The best order of 4 unequal inverse-square repellers in a linear harmonic trap

4 classical particles move on the x axis: 2 of kind A (charge q = 1, trap energy 0.5x²), 1 of kind B (charge q = 1, trap energy 0.5x² − 0.1x) and 1 of kind C (charge q = 3, trap energy 1.5x² − 0.3x). A pair at distance r adds qq′/r². Find the order in the ground state, and enclose its energy E₀.

Bounds, including the cost of other orders, are rounded outwards (lower ones down, upper ones up), and the closest rival's energy down and its slack up. Percentages come from the printed bounds.

In a fixed order each pair energy is convex in x′ − x, so it lies above its tangent at trial positions, a constant force 2qq′/r³. The particles then decouple. With G the net force on one from the others and the linear term, minimizing kx²/2 − Gx, where k = q, gives E ≥ E_trial − Σ (kx − G)²/(2k) for that whole order. Take AACB at −2, −0.91, 0.45, 1.96. For each later particle, a row gives the distance, the pair energy and the force on that particle.
A₁ | 1.09, 0.8417, 1.5444 | 2.45, 0.4998, 0.408 | 3.96, 0.0638, 0.0322
A₂ | 1.36, 1.622, 2.3853 | 2.87, 0.1214, 0.0846
C₃ | 1.51, 1.3157, 1.7427
particle | G | kx | slack
A₁ | −1.9846 | −2 | 0.00012
A₂ | −0.9255 | −0.91 | 0.00012
C₃ | 1.3506 | 1.35 | 6.0×10⁻⁸
B₄ | 1.9595 | 1.96 | 1.3×10⁻⁷
The rows' pair energies sum to 1.4053 + 1.7434 + 1.3157, and the trap adds 4.3076. The minimum for AACB is therefore in [8.7717, 8.7720].

trial for AACB | lower | upper | gap/E₀
equal spacing 1.3 from −2.05, matched to the equilibrium | 7.1 | 9.0 | 22%
equilibrium rounded to 0.1 | 8.55 | 8.81 | 3.0%
equilibrium rounded to 0.01 | 8.77171 | 8.77195 | 0.0027%
equilibrium rounded to 0.001 | 8.7719195 | 8.7719288 | 0.00011%

The closest rival, ACAB, taken at −1.8, −0.3, 1, 2.1, has the unbalanced forces −0.103, −0.187, 0.319, −0.03, so it can't go below its energy less its slack, 8.989 − 0.063 = 8.926. Certifying all 12 orders at their equilibria, in interval arithmetic, took 0.01 s.
rank | order | spacings | E, at least
1 | AACB | 1.09, 1.36, 1.51 | 8.7719277
2 | ACAB | 1.52, 1.34, 1.09 | 8.982
3 | ABCA | 1.09, 1.35, 1.49 | 9.057
4 | ACBA | 1.52, 1.34, 1.07 | 9.090
5 | BACA | 1.07, 1.35, 1.49 | 9.165
6 | BCAA | 1.50, 1.33, 1.07 | 9.374
7 | AABC | 1.06, 0.96, 1.31 | 9.477
8 | ABAC | 1.06, 0.95, 1.31 | 9.573
9 | BAAC | 1.04, 0.95, 1.31 | 9.678
10 | CAAB | 1.29, 0.95, 1.05 | 9.93
11 | CABA | 1.29, 0.95, 1.04 | 10.03
12 | CBAA | 1.29, 0.94, 1.04 | 10.13
The first equilibrium's energy is at most 8.7719278. So 8.7719277 ≤ E₀ ≤ 8.7719278, and the ground state is AACB. Any other order costs at least 0.21 more, about 2.4% of E₀.